Order of two Bloch levels at k = (0, 0, 1) in a body-centred tetragonal lattice with space group I4₁/a

A particle in the infinite continuum has H = −∇² + V, with

V = 0.2 C₁ − 0.1 C₂
C₁ = cos x cos z + sin y sin z
C₂ = sin(2x + y) sin z − cos(x − 2y) cos z

The coordinates are the phases bᵢ·r of the conventional cell's reciprocal basis, so ∇² = ∂x² + ∂y² + 0.25∂z², with energies in units of ħ²b₁²/2m. Reciprocal vectors G = (h, j, l) have integer entries with h + j + l even, and |G|² = h² + j² + 0.25l².

At Bloch vector k = (0, 0, 1), sector A is odd under (x, y, z) → (y + π/2, −x + π/2, z + π/2). Sector B is odd under (y + 3π/2, −x + π/2, −z + π/2). Bound their lowest levels, E_A and E_B, and Δ = E_B − E_A.

Bounds and percentage ranges are rounded outwards (lower limits down, upper ones up), and each term in a sum's upper bound is rounded up. Percentages, and bounds on Δ for this V, come from the printed numbers.

Term by term V ≥ −(0.2×2 + 0.1×2) = −0.6, and subdividing the cell proves V ≥ v = −0.301.

Sector A has symmetrized waves of kinetic energy 1, 2, 2, …, of which seven are needed.

function | kinetic energy t | mean square
f₁ = sin x − cos y | 1 | 1
f₂ = cos(x + y) cos z − cos(x − y) sin z | 2.25 | 1/2
f₃ = cos(x + y) sin z + cos(x − y) cos z | 2.25 | 1/2
f₄ = sin 2x sin z + sin 2y cos z | 4.25 | 1/2
f₅ = sin 2x cos z − sin 2y sin z | 4.25 | 1/2
f₆ = sin(2x + 2y) sin z + sin(2x − 2y) cos z | 8.25 | 1/2
f₇ = cos(3x + y) sin z − cos(x − 3y) cos z | 10.25 | 1/2

C₁f₁ = −(1/2) f₂ − (1/2) f₃ + (1/2) f₅
C₂f₁ = (1/2) f₃ − (1/2) f₄ − (1/2) f₆ − (1/2) f₇
Vf₁ = −0.1 f₂ − 0.15 f₃ + 0.05 f₄ + 0.1 f₅ + 0.05 f₆ + 0.05 f₇

So f₁ has energy θ = 1, and squared couplings (after normalization) w₂ = 0.1²/2 = 0.005, w₃ = 0.15²/2 = 0.01125, w₄ = 0.05²/2 = 0.00125, w₅ = 0.1²/2 = 0.005, w₆ = 0.05²/2 = 0.00125 and w₇ = 0.05²/2 = 0.00125. Orthogonal to f₁, H ≥ t + v ≥ 2 − 0.301 = 1.699. By the Schur complement, any E below 1.699 with Σ w/(t + v − E) ≤ θ − E is a lower bound. At E = 0.98 the sum is 0.01625/0.969 + 0.00625/2.969 + 0.00125/6.969 + 0.00125/8.969 ≤ 0.0168 + 0.0022 + 0.0002 + 0.0002 = 0.0194, and θ − E = 0.02, so E_A ≥ 0.98. Temple's inequality, with variance Σw = 0.025 and the second level at least 1.699, gives 1 − 0.025/0.699 ≥ 0.964. V averages 0 in f₃, so f₁ + u f₃ has energy (1 − 0.15 u + 1.125 u²)/(1 + 0.5 u²), and u = 0.12 gives E_A ≤ 0.992.

Sector B starts at t = 0.25, 1, 2, …, of which seven are needed.

function | t | mean square
g₁ = cos z − sin z | 0.25 | 1
g₂ = cos x − sin y | 1 | 1
g₃ = cos x cos 2z + sin y cos 2z | 2 | 1/2
g₄ = cos x sin 2z − sin y sin 2z | 2 | 1/2
g₅ = sin(2x + y) + cos(x − 2y) | 5 | 1
g₆ = sin(2x + y) sin 2z + cos(x − 2y) sin 2z | 6 | 1/2
g₇ = sin(2x + y) cos 2z − cos(x − 2y) cos 2z | 6 | 1/2

C₁g₁ = (1/2) g₂ + (1/2) g₃ − (1/2) g₄
C₂g₁ = −(1/2) g₅ + (1/2) g₆ + (1/2) g₇
Vg₁ = 0.1 g₂ + 0.1 g₃ − 0.1 g₄ + 0.05 g₅ − 0.05 g₆ − 0.05 g₇

Here θ = 0.25, and w₂ = 0.1² = 0.01, w₃ = 0.1²/2 = 0.005, w₄ = 0.1²/2 = 0.005, w₅ = 0.05² = 0.0025, w₆ = 0.05²/2 = 0.00125 and w₇ = 0.05²/2 = 0.00125. E must stay below 1 − 0.301 = 0.699. At E = 0.221 the sum is 0.01/0.478 + 0.01/1.478 + 0.0025/4.478 + 0.0025/5.478 ≤ 0.0210 + 0.0068 + 0.0006 + 0.0005 = 0.0289, and θ − E = 0.029, so E_B ≥ 0.221. Temple's inequality, with variance Σw = 0.025, gives 0.25 − 0.025/0.449 ≥ 0.194. V averages 0 in g₂, so g₁ + u g₂ has energy (0.25 + 0.2 u + u²)/(1 + u²), and u = −0.13 gives E_B ≤ 0.237.

So far −0.771 ≤ Δ ≤ −0.743, which already puts B lower. Now let P project on a sector's n functions of least kinetic energy, listed above or not. Ritz's upper bound ignores the rest. Schur's lower bound keeps the couplings to them, but lowers V to −0.301 among them. Aronszajn's lowers W = V + 0.301 ≥ 0 to WP(PWP)⁻¹PW, and also bounds the second level, which Temple's inequality needs.

sector | n | Ritz (upper) | Schur | Aronszajn | Temple | (upper − best lower)/splitting | time
A | 1 | 1.000 | 0.980 | 0.981 | 0.964 | 2.5% | 5 ms
A | 3 | 1.000 | 0.980 | 0.982 | 0.972 | 2.4% | 5 ms
A | 9 | 0.98518 | 0.98482 | 0.98482 | 0.98247 | 0.048% | 5 ms
A | 23 | 0.98498 | 0.98483 | 0.98483 | 0.98367 | 0.020% | 7 ms
A | 56 | 0.98484131 | 0.98484125 | 0.98484125 | 0.98484040 | 8.0×10⁻⁶% | 12 ms
B | 1 | 0.250 | 0.221 | 0.223 | 0.199 | 3.6% | 4 ms
B | 4 | 0.2314 | 0.2302 | 0.2302 | 0.2246 | 0.16% | 4 ms
B | 11 | 0.23126 | 0.23025 | 0.23026 | 0.22487 | 0.13% | 5 ms
B | 26 | 0.2303129 | 0.2303103 | 0.2303103 | 0.2302808 | 0.00034% | 7 ms

Hence −0.75453101 ≤ Δ ≤ −0.75452835, and B is lower. Among all the levels at this k (uncertified), E_A is shared by bands 3 and 4 and E_B is shared by bands 1 and 2.

First-order perturbation theory gives Δ = −0.75. Second order gives 1 − 0.01625/1.25 − 0.00625/3.25 − 0.00125/7.25 − 0.00125/9.25 ≈ 0.9847694 for A, which is provably too low, by about 0.0095% of |Δ|. For B it gives 0.25 − 0.01/0.75 − 0.01/1.75 − 0.0025/4.75 − 0.0025/5.75 ≈ 0.2299913, which is provably too low, by 0.042% to 0.043% of |Δ|.

With λV in place of V, the two unrounded second-order sums predict Δ ≈ −0.75 − 0.004778 λ².

λ | predicted | certified Δ
−1 | −0.755 | [−0.755, −0.754]
0.25 | −0.750 | [−0.751, −0.750]
0.5 | −0.751 | [−0.752, −0.751]
1 | −0.755 | [−0.755, −0.754]
2 | −0.769 | [−0.766, −0.765]
4 | −0.826 | [−0.789, −0.788]